Temple's bound for an excited level of LiH₂⁴⁺ as a bent triatomic

Nuclei 1–3, of charges 1, 3, 1, are fixed in the xy plane with R₁₂ = 2, R₂₃ = 2 and an angle of 75° at 2, which the x axis bisects. An electron in ℝ³, at distances r₁, r₂, r₃ from them, has H = −½Δ − 1/r₁ − 3/r₂ − 1/r₃ in atomic units. We enclose the lowest level E that transforms like y under C₂v, about the centroid, from a trial function's mean ⟨H⟩ and variance σ².

Bounds are rounded outwards (lower ones down, upper ones up), and gaps come from the printed numbers. Each basis's ⟨H⟩ and Eckart's numerator are rounded up, and ρ and Eckart's denominator down.

The point group C₂v makes the sites within {1,3} equivalent. The distances, which the sums use unrounded, are
site | to 1 | to 2 | to 3 | others' charge/distance, summed
1 | 0 | 2 | 2.44 | 1.91
2 | 2 | 0 | 2 | 1.00

All trial functions below have E's symmetry. If ρ is at most the next level of that symmetry, then ⟨(H−E)(H−ρ)⟩ ≥ 0, so E ≥ ⟨H⟩ − σ²/(ρ − ⟨H⟩) once ⟨H⟩ < ρ. Birman–Schwinger with N Sturmian shells on each of the 3 sites and a bounded tail certifies these floors under the first three such levels:
N | lowest | second | third | time
2 | −2.78 | −2.31 | −1.67 | 10 ms
4 | −2.33 | −1.67 | −1.16 | 10 ms
6 | −2.30 | −1.59 | −1.12 | 20 ms
8 | −2.29 | −1.58 | −1.12 | 50 ms
12 | −2.29 | −1.57 | −1.11 | 0.4 s
17 | −2.282 | −1.564 | −1.109 | 5.5 s
So take ρ = −1.57.

As a first trial function u, add up
5e^(−0.25rᵢ²) + 10e^(−1.2rᵢ²) + 3e^(−8rᵢ²) for i = 1, and its negative for i = 3.
With T = −½Δ and V = T − H, normalized u has ⟨T⟩ = 1.062, ⟨V⟩ = 3.081, ‖Tu‖² = 2.538, 2⟨Tu,Vu⟩ = 9.385 and ⟨V²⟩ = 11.463. So ⟨H⟩ is in [−2.020, −2.019] and σ² = ‖Hu‖² − ⟨H⟩² ≈ 2.538 − 9.385 + 11.463 − 4.080, from unrounded integrals, is at most 0.537, which gives E ≥ −2.020 − 0.537/0.449 ≥ −3.22.

Now give each site Gaussians with exponents 0.025×2.5ʲ, j = 0–32 for s, 0–16 for p, 0–7 for d and 2–5 for f, and keep their combinations of that symmetry; the interval integrals take 2.1 s. Temple uses the Ritz vector, and Lehmann's bound is Temple's maximized over the basis, which grows in j or in angular momentum, whichever gives the smaller σ². The split is the percentage of σ² within 0.08 of a site, from 0.08 to 0.8, and beyond 0.8 (uncertified).
basis | size | ⟨H⟩ | σ² ≤ | split | Temple | Lehmann | its gap/(−E)
s, j≤4 | 5 | −2.011 | 0.735 | 32/47/21 | −3.68 | −3.45 | 63%
s, j≤7 | 8 | −2.039 | 0.427 | 52/20/28 | −2.95 | −2.87 | 36%
sp, j≤7 | 32 | −2.2745 | 0.179 | 73/16/11 | −2.529 | −2.336 | 2.7%
sp, j≤11 | 48 | −2.2750 | 0.0563 | 48/17/35 | −2.355 | −2.303 | 1.2%
spd, j≤11 | 80 | −2.28130 | 0.0272 | 95/2/3 | −2.3196 | −2.2900 | 0.38%
spd, j≤16 | 100 | −2.28130 | 0.00381 | 70/10/20 | −2.2867 | −2.2851 | 0.17%
spd, j≤21 | 105 | −2.28130 | 0.00150 | 23/25/52 | −2.2835 | −2.2830 | 0.075%
spdf, j≤21 | 129 | −2.281406 | 0.000425 | 66/11/23 | −2.28201 | −2.28193 | 0.023%
spdf, j≤26 | 134 | −2.281406 | 0.000180 | 18/27/55 | −2.28166 | −2.28161 | 0.0089%
spdf, j≤32 | 140 | −2.281406 | 0.000155 | 5/31/64 | −2.28163 | −2.28157 | 0.0072%
In the last row Temple's bound is 0.000155/0.711 ≈ 0.00022 under ⟨H⟩, and beats the Sturmian floor −2.282.

Raising the top exponent from 596 to 58208 divides σ² by 7.1 and lifts Temple's bound by 0.033, while the unrounded ⟨H⟩ moves by 2×10⁻⁶. In the row sp, j≤7, Lehmann's vector cuts Temple's error, measured from −2.281406, 4.5-fold although only 56% of it is the wanted state; 43% is the last row's second Ritz state, at −1.56.

Leaving out some of the 140 functions moves the two unrounded bounds as follows:
left out | ⟨H⟩ rises by | Lehmann falls by
j>11 | 1.7×10⁻⁶ | 0.0071
exponents up to 0.0625 | 3.9×10⁻⁷ | 3.2×10⁻⁶
p | 0.049 | 0.018
d | 0.0049 | 0.016
f | 9.8×10⁻⁵ | 0.0011
those on {1,3} | 0.053 | 0.058
those on {2} | 0.038 | 0.034

The second level's floor from N = 2, −2.31, is under E itself and can't serve as ρ. With ρ = −1.67 from N = 4, Temple's last gap would be 0.00025 in place of 0.00022. Lehmann's method with two levels under ρ = −1.11 gives E ≥ −2.28151. Its floor for the second level of this symmetry, with the second Ritz value, puts that level in [−1.56233, −1.56205], which is [0.71907, 0.71946] above E. By Eckart's inequality, at most (⟨H⟩ − E)/(ρ − E) ≤ 0.00011/0.711 ≤ 0.00016 of the last Ritz vector's squared norm lies outside the true state. Altogether −2.28151 ≤ E ≤ −2.281406.